Casimir bounds for spins 3/2 on a 12-site fragment of the face-centred cubic lattice

All 12 sites have spin s = 3/2. H = Σ J Sᵢ·Sⱼ over 16 bonds:
J = 1 on 1–2, 1–3, 2–3, 3–5, 3–6, 4–5, 4–7, 5–7, 6–8, 6–9, 7–10, 8–9, 8–10, 10–11, 10–12, 11–12
Bound E₀, the lowest of its 1.7×10⁷ energies, by splitting H into solvable pieces.

Bounds, including those in the coupled state's steps, are rounded outwards (lower ones down, upper ones up). Gaps, the slack and its shares come from the printed numbers.

If H is a sum of pieces, E₀ is at least the sum of their lowest eigenvalues. S(A) sums the spins on the sites A, so S(A)² = Σ s(s+1) + 2Σ Sᵢ·Sⱼ. Two such spins of sizes a and b, coupled to c (written a ⊗ b → c), have S(A)·S(B) = [c(c+1) − a(a+1) − b(b+1)]/2. Images are under the 16 symmetries generated by (11 12), (4 9)(5 6)(7 8), (1 2) and (1 11)(2 12)(3 10)(5 7)(6 8).

Minimizing each bond, E₀ ≥ −16×(3/2)×(3/2 + 1) = −60. That would need S₃·S(1,2,5,6) = −4×3.75 = −15, below its minimum −10.5.

A star is a site with some of its neighbours. A linear program shares the couplings among stars:
  0.5 S₃·S(1,2,5,6) ≥ −0.5×(3/2)×(6 + 1) = −5.25; likewise S₁₀·S(7,8,11,12)
  0.5 S₅·S(3,4,7) ≥ −0.5×(3/2)×(9/2 + 1) = −4.125; likewise S₆·S(3,8,9), S₇·S(4,5,10) and S₈·S(6,9,10)
  0.5 S₁·S(2,3) ≥ −0.5×(3/2)×(3 + 1) = −3; likewise S₂·S(1,3), S₁₁·S(10,12) and S₁₂·S(10,11)
  0.5 S₄·S(5,7) ≥ −0.5×(3/2)×(3 + 1) = −3; likewise S₉·S(6,8)
Pairs in several pieces get their full J: 2×0.5 = 1 on 1–2, 1–3, 3–5, 4–5, 5–7 (and pairs equivalent by symmetry). So E₀ ≥ −2×5.25 − 4×4.125 − 4×3 − 2×3 = −45. No weights do better: ⟨Sᵢ·Sⱼ⟩ = −3.75 on 1–2, 11–12; −2.25 on 1–3, 2–3, 5–7, 6–8, 10–11, 10–12; −3 on 3–5, 3–6, 4–5, 4–7, 6–9, 7–10, 8–9, 8–10 obeys all such inequalities at this energy. But it makes S(1,2,3)² = 11.25 + 2×(−3.75 − 2×2.25) = −5.25, below its minimum 0.75.

Adding triangles:
  0.5 S(1,2,3)² ≥ 0.5×(1/2)×(3/2) = 0.375; likewise S(10,11,12)²
  S₃·S(5,6) ≥ −(3/2)×(3 + 1) = −6; likewise S₁₀·S(7,8)
  0.5 S(4,5,7)² ≥ 0.5×(1/2)×(3/2) = 0.375; likewise S(6,8,9)²
Subtract the squares' s(s+1) terms, 6×3.75 = 22.5. So E₀ ≥ 2×0.375 − 2×6 + 2×0.375 − 22.5 = −33.

S(A)², S(B)² and S(A)·S(B) commute, so mixed pieces are solvable too, bonded or not:
  −0.252 S(1,2)·S(3,5,6) + 0.124 S(1,2)² + 0.08 S(3,5,6)² is least at 0 ⊗ 1/2 → 1/2: −0.252×0 + 0.124×0 + 0.08×0.75 = 0.06 [2 images]
  0.84 S₃·S(1,2,5,6) + 0.126 S(1,2,5,6)² is least at 3/2 ⊗ 5 → 7/2: 0.84×(−9) + 0.126×30 = −3.78 [2 images]
  0.412 S₃·S(1,2) + 0.25 S(1,2)² is least at 3/2 ⊗ 1 → 1/2: 0.412×(−2.5) + 0.25×2 = −0.53 [2 images]
  0.5 S(4,5,7)² ≥ 0.5×(1/2)×(3/2) = 0.375; likewise S(6,8,9)²
  −0.412 S₅·S₆ ≥ −0.412×(3/2)×(3/2) = −0.927; likewise S₇·S₈
Pairs in several pieces get their full J: 0.5 + 0.252 + 0.248 = 1 on 1–2; 0.84 + 0.412 − 0.252 = 1 on 1–3; 0.252 − 0.252 = 0 on 1–5; 0.84 + 0.16 = 1 on 3–5; 0.252 + 0.16 − 0.412 = 0 on 5–6 (and pairs equivalent by symmetry). Subtract the squares' s(s+1) terms, 5.984×3.75 = 22.44. So E₀ ≥ 2×0.06 − 2×3.78 − 2×0.53 + 2×0.375 − 2×0.927 − 22.44 = −32.044.

Any state's mean energy bounds E₀ from above. A collinear state with 2, 5, 6, 10 down frustrates 1–3, 4–7, 8–9, 11–12 and gives −12×2.25 + 4×2.25 = −18. In a coupled state Sᵢ acts as gᵢS(A) (projection theorem), with g = 1 at first. Joining A to B adds the energy K times the product S(A)·S(B), where K = Σ J gᵢgⱼ over the bonds between them:
  Align S(4,9) to 3: g = 1/2.
  Align S(5,6) to 3: g = 1/2.
  Align S(7,8) to 3: g = 1/2.
  S₁₁ with S₁₂, 3/2 ⊗ 3/2 → 1: product (2 − 3.75 − 3.75)/2 = −2.75, K = 1, energy −2.75; g scales by 1/2 and 1/2.
  S₁ with S₂, 3/2 ⊗ 3/2 → 1: product (2 − 3.75 − 3.75)/2 = −2.75, K = 1, energy −2.75; g scales by 1/2 and 1/2.
  S(7,8) with S(11,12), 3 ⊗ 1 → 4: product (20 − 12 − 2)/2 = 3, K = 0, energy 0; g scales by (12 + 3)/20 = 3/4 and 1/4.
  S(7,8,11,12) with S₁₀, 4 ⊗ 3/2 → 5/2: product (8.75 − 20 − 3.75)/2 = −7.5, K = 2×1×(3/8) + 2×1×(1/8) = 1, energy −7.5; g scales by (20 − 7.5)/8.75 = 10/7 and −3/7.
  S(1,2) with S(5,6), 1 ⊗ 3 → 4: product (20 − 2 − 12)/2 = 3, K = 0, energy 0; g scales by (2 + 3)/20 = 1/4 and 3/4.
  S(1,2,5,6) with S₃, 4 ⊗ 3/2 → 5/2: product (8.75 − 20 − 3.75)/2 = −7.5, K = 2×1×(1/8) + 2×1×(3/8) = 1, energy −7.5; g scales by (20 − 7.5)/8.75 = 10/7 and −3/7.
  S(1,2,3,5,6) with S(4,9), 5/2 ⊗ 3 → 5/2: product (8.75 − 8.75 − 12)/2 = −6, K = 2×1×(1/2)×(15/28) = 15/28, energy −45/14; g scales by (8.75 − 6)/8.75 = 11/35 and 24/35.
  S(1…6,9) with S(7,8,10,11,12), 5/2 ⊗ 5/2 → 0: product (0 − 8.75 − 8.75)/2 = −8.75, K = 2×1×(12/35)×(15/28) + 2×1×(33/196)×(15/28) = 1503/2744, energy < −4.79272.
So E₀ ≤ −2×2.75 − 2×7.5 − 45/14 − 4.79272 < −28.507, with S = 0.

method | certified E₀ | relative gap to −29.499
16 bonds | ≥ −60.000 | 103%
+ 44 stars | ≥ −45.000 | 53%
+ 4 triangles | ≥ −33.000 | 12%
10 pieces as above | ≥ −32.044 | 8.6%
SDP, ⟨O†O⟩ ≥ 0 for O linear in the spins (17 moments, <0.1 s) | ≥ −37.501 | 27%
SDP, O quadratic (366 moments, 0.3 s) | ≥ −29.922 | 1.4%
collinear | ≤ −18.000 | 39%
coupled | ≤ −28.507 | 3.4%
matrix-product state (80 multiplets kept, S = 0, 1 s) | ≤ −29.499 | 0

Uncertified ⟨Sᵢ·Sⱼ⟩, averaged over images, in the matrix-product state (coupled state in brackets): −2.75 (−2.75) on 1–2, −1.03 (−0.94) on 1–3, −2.60 (−2.81) on 3–5, −1.84 (−1.61) on 4–5, −1.07 (−0.79) on 5–7. The last split's slack, −29.499 + 32.044 = 2.545, divides among its pieces by how far their means in that state (from unrounded correlations) exceed their minima:
piece | mean | minimum | share with images
0.5 S(4,5,7)² | 0.877 | 0.375 | 39%
−0.252 S(1,2)·S(3,5,6) + 0.124 S(1,2)² + 0.08 S(3,5,6)² | 0.43 | 0.06 | 29%
0.412 S₃·S(1,2) + 0.25 S(1,2)² | −0.35 | −0.53 | 14%
−0.412 S₅·S₆ | −0.785 | −0.927 | 11%
0.84 S₃·S(1,2,5,6) + 0.126 S(1,2,5,6)² | −3.703 | −3.78 | 6%
Rounding makes the shares total 99%.